Levels of a hybrid string potential for strangeonium, bounded by its classical partition function

In the continuum in three dimensions, H = −2∇² + V(r), in GeV and GeV⁻¹, for two quarks of mass 0.5, with V(r) = √(1.25 + 0.04r²) + 0.05/r. Bound the lowest level E for ℓ = 0, 1, 2, 6, 7, 8 and 10, from integrals of the Boltzmann factor e^(−tV). Errors, in brackets, are relative to the kinetic energy.

Bounds are rounded outwards (lower ones down, upper ones up). Errors come from the printed numbers, unless stated otherwise.

Dividing out r^ℓ makes each of these levels a ground state in D = 3 + 2ℓ dimensions. There the classical partition function is Z = cJ/(2t)^(D/2), with J = ∫r^(D−1) e^(−tV) dr and c = 2^(1−D)/Γ(D/2). Golden–Thompson gives e^(−tE) ≤ Z for every t (Symanzik's bound). One can instead bound the kinetic energy by the density's entropy (log-Sobolev), and then use Gibbs' variational principle. That raises the bound to E ≥ (D ln(e/2) − ln Z)/t, which is exact for an oscillator. For comparison, Hardy's inequality gives E ≥ min[V + 0.5(D − 2)²/r²]. From above, ψ = e^(−tV/2) has the energy ⟨V⟩ + 0.5t²⟨V′²⟩, where V′ = 0.05(8r/√(125 + 4r²) − 1/r²). Integrals are enclosed in interval arithmetic, and errors are measured from the middle of a validated node count's interval.

For ℓ = 0, D = 3, c = 1/(2√π) and 1.655582 < E < 1.655583, with a kinetic energy near 0.238.
- Hardy's inequality gives the minimum of V + 0.5/r², at r ≈ 2.4, so E ≥ 1.324 (139%).
- Symanzik, at t = 8.4: J ≈ 0.0006526 and ln Z ≈ −12.832, so E ≥ 1.527 (54%).
- Log-Sobolev, at t = 6.3: J ≈ 0.01181929, so tE is at least about 0.920558 + 9.504080, and E ≥ 1.65470 (0.37%). Numerically, Gibbs' step causes 81% of the unrounded error.
- The trial state, at t = 6.2: ⟨V⟩ ≈ 1.4235 and ⟨V′²⟩ ≈ 0.0126321, so E ≤ 1.667 (4.8%).

The log-Sobolev bound in the other sectors:
ℓ | c | t | J | ln Z | lower
1 | 1/(12√π) | 6.6 | 0.140077 | −11.47338 | 1.9708 (0.48%)
2 | 1/(120√π) | 6.9 | 2.72956 | −13.54206 | 2.2739 (0.53%)
6 | 1/(17297280√π) | 8 | 6390870 | −22.36246 | 3.3706 (0.53%)
7 | 1/(518918400√π) | 8.2 | 4.53075×10⁸ | −24.48495 | 3.6221 (0.50%)
8 | 1/(17643225600√π) | 8.4 | 3.65507×10¹⁰ | −26.64712 | 3.8663 (0.48%)
10 | 1/(28158588057600√π) | 8.8 | 3.28112×10¹⁴ | −31.09770 | 4.3358 (0.45%)

The other two lower bounds, the trial state's upper bound, and the true level with its uncertified kinetic energy:
ℓ | Hardy | Symanzik | trial state | E between | ⟨T⟩
1 | 1.665 (81%) | 1.766 (54%) | 1.9784 (1.5%) | 1.97263 and 1.97264 | 0.381
2 | 1.990 (56%) | 1.998 (55%) | 2.2851 (1.7%) | 2.27659 and 2.27660 | 0.510
6 | 3.141 (25%) | 2.854 (55%) | 3.392 (1.7%) | 3.37558 and 3.37559 | 0.946
7 | 3.40 (22%) | 3.05 (56%) | 3.645 (1.7%) | 3.62731 and 3.62732 | 1.04
8 | 3.65 (20%) | 3.24 (56%) | 3.890 (1.6%) | 3.87177 and 3.87178 | 1.13
10 | 4.13 (16%) | 3.62 (56%) | 4.361 (1.5%) | 4.34160 and 4.34161 | 1.30

Hardy beats Symanzik for ℓ = 6, 7, 8 and 10, but never beats log-Sobolev here.